Onsager's bound for 13 line charges in a round harmonic trap

13 classical line charges (or point vortices) move in a plane: 10 of kind A (charge q = 1, stiffness s = 1) and 3 of kind B (charge q = 1, stiffness s = 4). A pair at distance r has the energy −qq′ ln r, and the trap gives each particle qsρ²/2, where ρ is its distance from the centre. A charge 10 of the same sign is fixed at the centre. Enclose the lowest energy E₀.

Bounds are rounded outwards (lower ones down, upper ones up). Percentage gaps come from the printed bounds.

Onsager's idea is to smear each charge over a disc of radius a. By Newton's theorem that can only lower the repulsions, and it adds the self-energy q²(1/8 − ½ ln a). The result is a charged fluid, whose energy is convex in its density, so it can't lie below the fluid's equilibrium.

The fluid. A layer that encloses the charge y balances at ρ² = y/s, and adds (y/2)(1 − ln(y/s)) per unit charge, whose integral is y²(3/8 − ¼ ln(y/s)). Stiffer kinds lie inside, with empty gaps between them.
kind | y | ρ | energy
B | 10 to 13 | 1.581 to 1.803 | −1.016
A | 13 to 23 | 3.606 to 4.796 | −171.300
The total is −172.316.

Smearing also raises a particle's trap energy by (1/4)qsa². The two costs are least at a² = q/s, when the disc has the fluid's density, and then total q²(3/8 − ½ ln a). The table uses the unrounded a.
kind | a | cost each | cost in all
A | 1 | 0.375 | 3.750
B | 0.5 | 0.72157 | 2.165
Subtracting 5.915 gives E₀ ≥ −178.24.

The best of 300 numerical descents gives −178.24 ≤ E₀ ≤ −176.30. Its particles lie at these ρ:
kind | fluid | crystal | 2a | median distance to the nearest particle of any kind
A | 3.61–4.80 | 10 at 4.15–4.21 | 2.00 | 2.49
B | 1.58–1.80 | 3 at 1.66 | 1.00 | 2.57

No two discs overlap in it, so the whole gap is the smeared crystal's energy above the fluid's. Relative to Σq² = 13, the gap is 15%. Other shapes, each at its best size, do no better:
smearing | lower bound | gap
hollow rings | −178.86 | 20%
Gaussian clouds | −178.49 | 17%
discs of one radius, 0.769 | −178.91 | 20%